Where the heavier nuclei go in LiH₄⁶⁺ as a piece of the square lattice

Sites 1–5 are fixed in the xy plane at (0,1), (1,0), (1,1), (2,1) and (3,1), in units of 0.9. Arrangement I has Li on 1; II has Li on 2; III has Li on 3; IV has Li on 4; V has Li on 5. The other sites hold protons. An electron in ℝ³ has H = −½Δ − Σ Zᵢ/rᵢ in atomic units, Zᵢ being the 5 charges and rᵢ its distances to them. How do I, II, III, IV and V rank by the ground energy E, and by E + U with the nuclear repulsion U?

Bounds are rounded outwards (lower ones down, upper ones up). Differences and the percentage come from the printed bounds.

First, each one's point group, its repulsion, and the upper bound from an atomic orbital exp(−Zᵢrᵢ) on the best site:
I (Cs): U = 6/0.9 + 4/√1.62 + 4/1.8 + 1/√4.05 + 3/2.7 is in [13.6396, 13.6397]. Site 1 feels the potential 1/0.9 + 1/1.27 + 1/1.8 + 1/2.7 ≈ 2.82, and gives E ≤ −7.30.
II (Cs): U = 6/0.9 + 6/√1.62 + 2/1.8 + 3/√4.05 + 1/2.7 is in [14.3529, 14.3530]. Site 2 feels the potential 1/0.9 + 2/1.27 + 1/2.01 ≈ 3.18, and gives E ≤ −7.65.
III (Cs): U = 10/0.9 + 2/√1.62 + 4/1.8 + 1/√4.05 + 1/2.7 is in [15.7719, 15.7720]. Site 3 feels the potential 3/0.9 + 1/1.8 ≈ 3.89, and gives E ≤ −8.33.
IV (Cs): U = 8/0.9 + 4/√1.62 + 4/1.8 + 1/√4.05 + 1/2.7 is in [15.1210, 15.1211]. Site 4 feels the potential 2/0.9 + 1/1.27 + 1/1.8 ≈ 3.57, and gives E ≤ −8.02.
V (Cs): U = 6/0.9 + 2/√1.62 + 4/1.8 + 3/√4.05 + 3/2.7 is in [13.0620, 13.0621]. Site 5 feels the potential 1/0.9 + 1/1.8 + 1/2.01 + 1/2.7 ≈ 2.53, and gives E ≤ −7.01.

By Lieb's monotonicity theorem, E can't fall if none of the 10 distances shrinks. No matching of equal nuclei does that for any two of I, II, III, IV and V.

Write E = −k²/2. Relative to −½Δ + k²/2, each k/rᵢ has the eigenvalue 1/n on the nth shell of Sturmians (hydrogen orbitals with exponent k) about its site. Raising these to 1/(N+1) past shell N can only strengthen the attraction, and dropping them only weaken it, so finite matrices enclose E (Birman–Schwinger). The table has these enclosures, and how many of the 10 pairs they order.
N | I | II | III | IV | V | by E | by E+U | time
2 | [−9.54, −5.62] | [−9.56, −5.84] | [−9.76, −6.40] | [−9.66, −6.03] | [−9.52, −5.33] | 0 | 0 | 60 ms
4 | [−7.99, −6.72] | [−8.17, −7.19] | [−8.68, −7.85] | [−8.41, −7.52] | [−7.79, −6.27] | 1 | 2 | 80 ms
6 | [−7.65, −7.13] | [−7.93, −7.58] | [−8.50, −8.22] | [−8.21, −7.90] | [−7.38, −6.76] | 7 | 8 | 0.2 s
8 | [−7.55, −7.29] | [−7.87, −7.69] | [−8.45, −8.31] | [−8.15, −8.00] | [−7.25, −6.95] | 10 | 9 | 0.7 s
11 | [−7.50, −7.38] | [−7.827, −7.753] | [−8.417, −8.360] | [−8.113, −8.049] | [−7.19, −7.05] | 10 | 10 | 6.0 s

With the best bounds above, the differences in E are IV − III in [0.24, 0.37], II − IV in [0.22, 0.36], I − II in [0.25, 0.45] and V − I in [0.19, 0.45]. So III < IV < II < I < V. The widest enclosure is 12% of the least difference between III and V, 1.17. The differences in E + U are I − V in [0.12, 0.39], II − I in [0.26, 0.47], IV − II in [0.40, 0.55] and III − IV in [0.28, 0.41]. So V < I < II < IV < III.